At which order in the interaction does each density-matrix bound fail? The nitrosomethyl cation (H₂CNO⁺), (8e, 7o)

The model geometry is planar C2v, with these bond lengths in Å: C–N 1.24; N–O 1.13; each C–H 1.10. Angles: C–N–O 180°, H1–C–N 118°. H is the Coulomb Hamiltonian of 8 electrons in the 7 active orbitals of a ¹A₁ CASSCF/cc-pVDZ solution, with 7 inner orbitals (6 a₁, 1 b₂) kept full. The orbitals listed are the canonical Hartree–Fock orbitals of this H. This finite model is defined by its integrals in double precision, and its lower bounds say nothing about the continuum.

Orbitals (C2v labels; main atomic weights):
1 (a₁): σ(C–N); C 2p 33%, N 2s 32%, N 2p 28%
2 (b₁): π(N–O); O 2p 50%, N 2p 43%
3 (b₂): in-plane π(N–O); O 2p 55%, N 2p 42%
4 (b₁): mixed π; O 2p 40%, C 2p 39%
5 (b₂): in-plane π*(N–O); N 2p 51%, O 2p 43%
6 (b₁): π*(C–N); C 2p 54%, N 2p 35%
7 (a₁): σ*(C–N); C 2p 37%, N 2s 30%, C 2s 20%

The determinant Φ with occupations |2222000⟩ lies at −167.9240 hartree. E is H's lowest singlet eigenvalue, in millihartree (mEh) from there, and −E will be called the correlation energy. Now let F be Φ's Fock operator and H(λ) = F + λ(H − F), with integrals again in double precision. E(λ) is its lowest singlet eigenvalue minus ⟨Φ|H(λ)|Φ⟩. How do the lower bounds on E(λ)/λ² depend on λ?

Energy bounds are rounded outwards (lower ones down, upper ones up). The gaps and percentages that follow come from the printed numbers.

⟨H⟩ is linear in the one- and two-electron density matrices (the moments), so its minimum under conditions that every state obeys is a lower bound, here certified in interval arithmetic. The minimizing moments are called the optimum. With annihilators a, occupations n = a†a and their total N, ⟨B†B⟩ ≥ 0 for any linear combination B of monomials aa (D), a†a† (Q) or a†a (G). For aaa (T1) or a†aa (T2), the three-electron terms cancel in ⟨B†B + BB†⟩ ≥ 0. The moments are spin-invariant, and obey the sum rules ⟨X(N − 8)⟩ = ⟨XS_z⟩ = 0 for X = 1 or a†a.

The orbital energies are −1409, −1049, −956, −720, −124, −49, 550 mEh. As λ → 0, E/λ² tends to the MP2 energy. In it, moving electrons i,j → a,b gives −c(x² + y² − xy)/Δ, with the repulsion integrals x = (i,a|j,b) and y = (i,b|j,a), the rise Δ in orbital energies, and c = 1, 2 or 4 orderings of the indices. The largest terms are:
3,3 → 5,5: (3,5|3,5) = 205, so −205²/1664 = −25.3
2,3 → 5,6: (2,5|3,6) = 12 and (2,6|3,5) = 92, so −4×(12² + 92² − 12×92)/1832 = −16.4
4,4 → 6,6: (4,6|4,6) = 138, so −138²/1342 = −14.2
1,4 → 6,7: (1,6|4,7) = 23 and (1,7|4,6) = 104, so −4×(23² + 104² − 23×104)/2630 = −13.6
1,1 → 7,7: (1,7|1,7) = 160, so −160²/3918 = −6.5
1,2 → 6,7: (1,6|2,7) = 21 and (1,7|2,6) = 73, so −4×(21² + 73² − 21×73)/2959 = −5.7
2,2 → 6,6: (2,6|2,6) = 93, so −93²/2000 = −4.3
From unrounded integrals, all terms add up to −95.69 (uncertified).

Bounds on E/λ², from above by the numerically exact full-CI state Ψ, with each gap as a share of that correlation energy. Pauli caps each spin orbital at one electron, and – was not solved. At λ = 2, the lowest state is no longer one that resembles Φ.
λ | weight of Φ | upper | D+Pauli | DQ | DG | DQG | DQG+T1 | DQG+T1+T2
1/32 | 0.99995 | −96.347 | −94164 (97634%) | −345 (258%) | −110.86 (15%) | −101.56 (5.4%) | −97.437 (1.1%) | –
1/16 | 0.99980 | −97.021 | −47955 (49327%) | −346 (257%) | −111.81 (15%) | −102.27 (5.4%) | −98.113 (1.1%) | –
1/8 | 0.9992 | −98.4270 | −24809 (25105%) | −348 (254%) | −113.80 (16%) | −103.78 (5.4%) | −99.542 (1.1%) | −98.4288 (0.0018%)
1/4 | 0.9964 | −101.4776 | −13164 (12872%) | −354 (249%) | −118.19 (16%) | −107.15 (5.6%) | −102.710 (1.2%) | −101.4884 (0.011%)
1/2 | 0.9831 | −108.6281 | −7209 (6536%) | −375 (245%) | −129.0 (19%) | −115.46 (6.3%) | −110.458 (1.7%) | −108.7034 (0.069%)
1 | 0.902 | −128.156 | −4012 (3031%) | −457 (257%) | −163.1 (27%) | −140.33 (9.5%) | −133.79 (4.4%) | −128.893 (0.58%)
2 | 0.000 | −270.901 | −2300 (749%) | −768 (183%) | −304.8 (13%) | −284.36 (5.0%) | −276.26 (2.0%) | −271.925 (0.38%)
−1/2 | 0.9892 | −87.6064 | −11396 (12908%) | −353 (303%) | −99.90 (14%) | −93.35 (6.6%) | −89.236 (1.9%) | −87.6354 (0.033%)
−1 | 0.955 | −84.2551 | −6382 (7475%) | −419 (397%) | −99.66 (18%) | −92.95 (10%) | −87.49 (3.8%) | −84.4422 (0.22%)
seconds at λ = 1 | – | – | 0.03 | 0.03 | 0.04 | 0.06 | 0.1 | 0.6

If a gap in E goes as λᵖ, then doubling λ multiplies the gap in E/λ² by 2ᵖ⁻².
conditions | λ | p
D+Pauli | 1/32 to 1/16 | 2 + log₂(47857.979/94067.653) = 1.0
DQ | 1/32 to 1/16 | 2 + log₂(248.979/248.653) = 2.0
DG | 1/32 to 1/16 | 2 + log₂(14.789/14.513) = 2.0
DQG | 1/32 to 1/16 | 2 + log₂(5.249/5.213) = 2.0
DQG+T1 | 1/32 to 1/16 | 2 + log₂(1.092/1.090) = 2.0
DQG+T1+T2 | 1/8 to 1/4 | 2 + log₂(0.0108/0.0018) = 4.6
To judge by these couplings: D+Pauli fails already at first order; DQ, DG, DQG and DQG+T1 get the second-order (MP2) term wrong; DQG+T1+T2 has an error that falls much faster than λ².

An eigenvalue is the least value of a condition's mean square over B with coefficients of norm 1. These are uncertified, like the moments below (– if above −10⁻⁵).
λ | 1/8 | 1/4 | 1/2 | 1 | 2 | −1/2 | −1
G at the DQ optimum | −0.0098 | −0.038 | −0.16 | −0.58 | −1.9 | −0.13 | −0.52
T1 at the DQG optimum | −0.00006 | −0.00025 | −0.0012 | −0.0079 | −0.041 | −0.00067 | −0.0038
T2 at the DQG optimum | −0.00010 | −0.00048 | −0.0021 | −0.011 | −0.061 | −0.0013 | −0.0076

At λ = 1/4, the DQ optimum violates G, for example on orbitals 6 [π*(C–N)] and 7 [σ*(C–N)]. For B = a†₆↑a₇↑, B†B = (1−n₆↑)n₇↑ = n₇↑ − n₆↑n₇↑ has the mean 0.0003 in Ψ, but −0.0016 in that optimum.

At λ = 1/4, the DQG optimum violates T1, for example on orbitals 1 [σ(C–N)], 3 [in-plane π(N–O)] and 5 [in-plane π*(N–O)]. For B = a₅↑a₃↑a₁↓ (braces are anticommutators), {B†, B} = n₁↓n₃↑n₅↑ + (1−n₁↓)(1−n₃↑)(1−n₅↑) = 1 − n₁↓ − n₃↑ − n₅↑ + n₁↓n₃↑ + n₁↓n₅↑ + n₃↑n₅↑ has the mean 0.00003 in Ψ, but −0.00006 in that optimum.

At λ = 1/4, the DQG optimum violates T2, for example on orbitals 1 [σ(C–N)], 5 [in-plane π*(N–O)] and 7 [σ*(C–N)]. Take B₁ = a†₁↓a₇↑a₅↑ and B₂ = a†₅↓a₇↑a₁↑.
rounded mean of | Ψ | DQG
{B₁†, B₁} = (1−n₁↓)n₅↑n₇↑ + n₁↓(1−n₅↑)(1−n₇↑) = n₁↓ − n₁↓n₅↑ − n₁↓n₇↑ + n₅↑n₇↑ | 0.99778 | 0.99829
{B₂†, B₂} = n₁↑(1−n₅↓)n₇↑ + (1−n₁↑)n₅↓(1−n₇↑) | 0.00005 | 0.00001
{B₁†, B₂} = −[n₇↑ + (1−n₇↑)]a†₅↑a†₅↓a₁↓a₁↑ = −a†₅↑a†₅↓a₁↓a₁↑ | 0.00438 | 0.01066
In the last column the cross term's size exceeds the Cauchy–Schwarz limit √(0.99829×0.00001) = 0.00316. For B = B₁ − 59B₂, ⟨B†B + BB†⟩ = 0.99829 + 3481×0.00001 − 118×0.01066 = −0.22478, against 0.65499 in Ψ.

At λ = 2, the DQ optimum violates G, for example on orbitals 4 [mixed π] and 6 [π*(C–N)]. Take B₁ = a†₄↑a₆↑ and B₂ = a†₆↓a₄↓.
rounded mean of | Ψ | DQ
B₁†B₁ = (1−n₄↑)n₆↑ = n₆↑ − n₄↑n₆↑ | 0.295 | −0.017
B₂†B₂ = n₄↓(1−n₆↓) = n₄↓ − n₄↓n₆↓ | 0.301 | −0.019
B₁†B₂ = a†₆↑a₄↑a†₆↓a₄↓ = a†₆↑a†₆↓a₄↓a₄↑ | −0.083 | −0.544
The last column's −0.019 for B₂ is already impossible, and the cross term makes it worse. For B = B₁ + B₂, ⟨B†B⟩ = −0.017 − 0.019 − 2×0.544 = −1.124, against 0.430 in Ψ.

At λ = −1, the DG optimum violates Q, for example on orbitals 3 [in-plane π(N–O)] and 5 [in-plane π*(N–O)]. Take B₁ = a†₅↑a†₅↓ and B₂ = a†₃↑a†₃↓.
rounded mean of | Ψ | DG
B₁†B₁ = (1−n₅↑)(1−n₅↓) = 1 − n₅↑ − n₅↓ + n₅↑n₅↓ | 0.9762 | 0.9659
B₂†B₂ = (1−n₃↑)(1−n₃↓) = 1 − n₃↑ − n₃↓ + n₃↑n₃↓ | 0.0089 | 0.0075
B₁†B₂ = a₅↓a₅↑a†₃↑a†₃↓ = a†₃↑a†₃↓a₅↓a₅↑ | 0.0914 | 0.0995
In the last column the cross term's size exceeds the Cauchy–Schwarz limit √(0.9659×0.0075) = 0.0851. For B = B₁ − 8B₂, ⟨B†B⟩ = 0.9659 + 64×0.0075 − 16×0.0995 = −0.1461, against 0.0834 in Ψ.

The DQ gap is 9.4 times the DG gap with repulsion (λ = 1), and 22 times it with attraction (λ = −1).